The order of levels in a linear-plus-cubic potential in two dimensions

A particle in two dimensions has H = −∇² + V with V = r³/2 + 4r (ħ²/2m = 1). Let E(n, ℓ) be the level with n radial nodes and angular momentum ℓ ≥ 0. Place E(1, 0) among the nodeless levels E(0, ℓ).

Bounds are rounded outwards (lower ones down, upper ones up). Percentages come from the rounded numbers as printed.

Sector ℓ = 0. Here ∇²ψ = ψ″ + ψ′/r, with weight r. Let ξ = P exp(−∫W dr) have one node. States that vanish at ξ's node form a subspace of codimension one, on which Barta's argument works on each side, so E(1, 0) ≥ inf U with U = Hξ/ξ = V + div W − W² + (2WP′ − ∇²P)/P and div W = W′ + W/r. W is chosen to cancel the pole, and primes mean d/dr. Take P = r − 7/10 and W = 5r/3 − 19/42. Then
  2WP′ − ∇²P = 10r/3 − 19/21 − 1/r = (10/3 + 10/(7r))(r − 7/10)
  V + div W − W² = r³/2 − 25r²/9 + 347r/63 + 5519/1764 − 19/(42r)
  U = r³/2 − 25r²/9 + 347r/63 + 11399/1764 + 41/(42r)
  r(U − 21/2) = r⁴/2 − 25r³/9 + 347r²/63 − 7123r/1764 + 41/42 = (r − 3/5)²[(1/2)(r − 9/4)² + 191r/2646 + 1091/6048] + r³/26460 + 193r²/66150 ≥ 0
so E(1, 0) ≥ 21/2 = 10.5.

Take φ = r² e^(−3r) and the orthogonal χ = (r − 1)φ. Matrix elements are taken as (g, Hh) = ∫(g′h′ + Vgh). Averaging over the normalized φ², ⟨rⁿ⁺¹⟩/⟨rⁿ⟩ = (n + 6)/6, so ⟨1/r²⟩ = 9/5, ⟨1/r⟩ = 6/5, ⟨r⟩ = 1, ⟨r²⟩ = 7/6, ⟨r³⟩ = 14/9, ⟨r⁴⟩ = 7/3 and ⟨r⁵⟩ = 35/9. Then
  (φ, Hφ) = ⟨r³/2 + 4r + 9 − 12/r + 4/r²⟩ = 7/9 + 4 + 9 − 72/5 + 36/5 = 296/45
  (φ, Hχ) = ⟨r⁴/2 − r³/2 + 4r² + 5r − 24 + 18/r − 4/r²⟩ = 7/6 − 7/9 + 14/3 + 5 − 24 + 108/5 − 36/5 = 41/90
  (χ, Hχ) = ⟨r⁵/2 − r⁴ + 9r³/2 + r² − 32r + 48 − 24/r + 4/r²⟩ = 35/18 − 7/3 + 7 + 7/6 − 32 + 48 − 144/5 + 36/5 = 98/45
  ‖χ‖² = ⟨r² − 2r + 1⟩ = 7/6 − 2 + 1 = 1/6
The Ritz values solve (E − 296/45)(E − 196/15) = 1681/1350, so E(0, 0) ≤ 442/45 − √((146/45)² + 1681/1350) < 6.40 and E(1, 0) ≤ 442/45 + √((146/45)² + 1681/1350) < 13.26.

Sector ℓ = 1, where ψ = rf(r) times a harmonic and the weight is r³. The state f = e^(−a²r²/2) has ⟨rⁿ⁺²⟩/⟨rⁿ⟩ = (n + 4)/(2a²) and ⟨r⟩ = 3√π/(4a), and kinetic energy 2a². So ⟨H⟩ = 2a² + 15√π/(16a³) + 3√π/a, which has a minimum near a = 1.28, and a = 4/3 gives E(0, 1) ≤ 32/9 + 405√π/1024 + 9√π/4 < 8.25.

Sector ℓ = 3, where ψ = r³f(r) times a harmonic and the weight is r⁷. Here H ≥ inf U with U = V + div W − W² and div W = W′ + 7W/r. For W = 42r/25,
  div W = 336/25 and W² = 1764r²/625
  U = r³/2 − 1764r²/625 + 4r + 336/25
  U − 336/25 = r³/2 − 1764r²/625 + 4r = (1/2)r(r − 1764/625)² + 6652r/390625 ≥ 0
so E(0, 3) ≥ 336/25 = 13.44.

So E(0, 1) < E(1, 0) < E(0, 3), with 10.50 ≤ E(1, 0) ≤ 13.26, a width of 42% of its numerical height above E(0, 0). These bounds don't place E(0, 2). Numerically (uncertified), E(1, 0) ≈ 11.270, E(0, 0) ≈ 4.711, E(0, 1) ≈ 8.221, E(0, 2) ≈ 11.491 and E(0, 3) ≈ 14.685.